A local average in the three-level solid-on-solid model on the hyperhoneycomb lattice

The infinite hyperhoneycomb lattice has sites A, B, C and D in each cell (x,y,z). The bonds are A–B, A–B(0,−1,0), A–D(0,0,−1), B–C, C–D, C–D(−1,0,0) and their translates, where a bare letter means cell 0. Each site has a height h = 0 to 2, with steps gᵢⱼ = |hᵢ − hⱼ|, and eᵢ is 1 at either wall (h = 0 or 2) and 0 between them. The Boltzmann weight has a factor (3/4)^gᵢⱼ for each bond and (3/2)^eᵢ for each site. Bound ⟨eᵢ⟩ on site D, averaged over the lattice's symmetries, in any periodic Gibbs state.

Bounds are rounded outwards (lower ones down, upper ones up), and the gaps between them come from the printed numbers.

Averaging over lattice symmetries and reflecting the heights keeps a state Gibbs. In a Gibbs state any finite set of free sites has Boltzmann probabilities given its boundary (the Dobrushin–Lanford–Ruelle equations), but the boundary's distribution is unknown. So any quantity's average lies between its least and greatest conditional mean, and terms that average to zero by symmetry may be added to it first. The tables give these conditional means, with one boundary state for each distinct row of means, and in each ⟨X⟩ is the wanted average.

Let site 0 = A be free, with the boundary 1 = B, 2 = B(0,−1,0), 3 = D(0,0,−1). Take X = e₀ and Y = (e₁ + e₂ + e₃)/3. By symmetry ⟨X⟩ = ⟨Y⟩.
boundary | odds 0:1:2 | X | Y | X + (1/4)(X − Y) | X + (21/64)(X − Y)
000 | 4096:1152:729 | 4825/5977 | 1 | 0.759 | 4447/5977
001 | 256:128:81 | 337/465 | 2/3 | 0.739 | 0.744
002 | 16:8:9 | 25/33 | 1 | 23/33 | 0.678
011 | 144:128:81 | 225/353 | 1/3 | 0.713 | 0.737
012 | 9:8:9 | 9/13 | 2/3 | 0.699 | 0.701
111 | 81:128:81 | 81/145 | 0 | 0.698 | 0.742
X + (1/4)(X − Y) is least at 002, so ⟨X⟩ ≥ 23/33. X + (21/64)(X − Y) is greatest at 000, so ⟨X⟩ ≤ 4447/5977.

Let sites 0 = B(0,−1,0) and 1 = A be free, with the boundary 2 = A(0,−1,0), 3 = C(0,−1,0), 4 = B, 5 = D(0,0,−1). Take X = (e₀ + e₁)/2, Y = (e₂ + e₃ + e₄ + e₅)/4, V = g₀₁ and W = (g₀₂ + g₁₄)/2. By symmetry ⟨X⟩ = ⟨Y⟩ and ⟨V⟩ = ⟨W⟩.
boundary | X | Y | V | W | X + (4/23)(X − Y) − (1/21)(V − W) | X + (5/29)(X − Y) − (10/71)(V − W)
0000 | 0.781418 | 1 | 0.621431 | 0.532706 | 0.739 | 0.73123
0001 | 0.7355 | 3/4 | 0.6909 | 0.6508 | 0.731 | 0.727
0002 | 0.756 | 1 | 0.766 | 0.758 | 0.713 | 0.713
0010 | 0.7355 | 3/4 | 0.6909 | 0.6340 | 0.730 | 0.725
0011 | 0.69042 | 1/2 | 0.75900 | 0.61144 | 0.717 | 0.702
0012 | 0.7235 | 3/4 | 0.8386 | 0.6611 | 0.710 | 0.694
0020 | 0.756 | 1 | 0.766 | 0.843 | 0.717 | 0.725
0021 | 0.7235 | 3/4 | 0.8386 | 0.7595 | 0.715 | 0.708
0022 | 0.7605 | 1 | 0.9275 | 0.6725 | 0.707 | 0.683
0101 | 0.690 | 1/2 | 0.715 | 0.772 | 0.726 | 0.731
0102 | 0.714 | 3/4 | 0.758 | 0.883 | 0.714 | 0.725
0110 | 0.690 | 1/2 | 0.715 | 0.731 | 0.724 | 0.725
0111 | 0.647 | 1/4 | 0.738 | 0.711 | 0.715 | 0.712
0112 | 0.6835 | 1/2 | 0.7859 | 0.7638 | 0.714 | 0.712
0120 | 0.714 | 3/4 | 0.758 | 0.924 | 0.716 | 0.731
0121 | 0.683 | 1/2 | 0.786 | 0.844 | 0.718 | 0.723
0202 | 297/401 | 1 | 306/401 | 1 | 0.707 | 0.729
0210 | 0.714 | 3/4 | 0.758 | 0.825 | 0.711 | 0.717
0211 | 0.67443 | 1/2 | 0.75121 | 0.80816 | 0.707 | 0.713
0212 | 0.714 | 3/4 | 0.758 | 0.866 | 0.713 | 0.723
1010 | 0.690 | 1/2 | 0.715 | 0.690 | 0.722 | 0.719
1011 | 0.647 | 1/4 | 0.738 | 0.647 | 0.712 | 0.703
1012 | 0.6835 | 1/2 | 0.7859 | 0.6835 | 0.711 | 0.701
1111 | 0.6064 | 0 | 0.7180 | 0.6064 | 0.7065 | 0.695
X + (4/23)(X − Y) − (1/21)(V − W) is least at 1111, so ⟨X⟩ ≥ 0.7065. X + (5/29)(X − Y) − (10/71)(V − W) is greatest at 0000, so ⟨X⟩ ≤ 0.7313.

Using every such identity gives a linear program for the boundary states' probabilities. Each row below adds one set of free sites, which replaces any that it contains. Gaps are relative to |⟨eᵢ⟩ − 2/3|, the distance from random states, which is 0.0501 at the last row's midpoint.
region added | unknowns | ⟨eᵢ⟩ ≥ | ⟨eᵢ⟩ ≤ | gap | time
each single site | 10 | 0.697 | 0.744 | 94% | <0.01 s
D(0,0,−1), A | 13 | 0.700 | 0.736 | 72% | <0.01 s
B(0,−1,0), A | 38 | 0.709 | 0.726 | 34% | 0.01 s
A, B, A(0,1,0) | 83 | 0.711 | 0.724 | 26% | 0.03 s
B(0,−1,0), C(0,−1,0), A | 152 | 0.7142 | 0.7200 | 12% | 0.09 s
A, B, C, A(0,1,0) | 140 | 0.7150 | 0.7200 | 10% | 0.1 s
D(0,0,−1), D(0,1,−1), A, B, A(0,1,0) | 472 | 0.7150 | 0.7186 | 7.2% | 2 s

In row 5, the range is [0.6522, 0.7568] from one region and its own symmetries alone, [0.7108, 0.7256] with identities between single sites and [0.7141, 0.7200] with those between pairs. The largest shifts, in total variation, that each neighbour alone can cause in a site's distribution sum to as much as 3×7/33 ≈ 0.636, so Dobrushin's criterion proves the Gibbs state unique. With the weight (3/4)^(gᵢⱼ) changed to w^(gᵢⱼ), row 5 gives [0.5662, 0.8805] at w = 2/5, [0.6828, 0.7317] at w = 3/5, [0.7266, 0.7277] at w = 5/6 and [0.7373, 0.7374] at w = 10/11.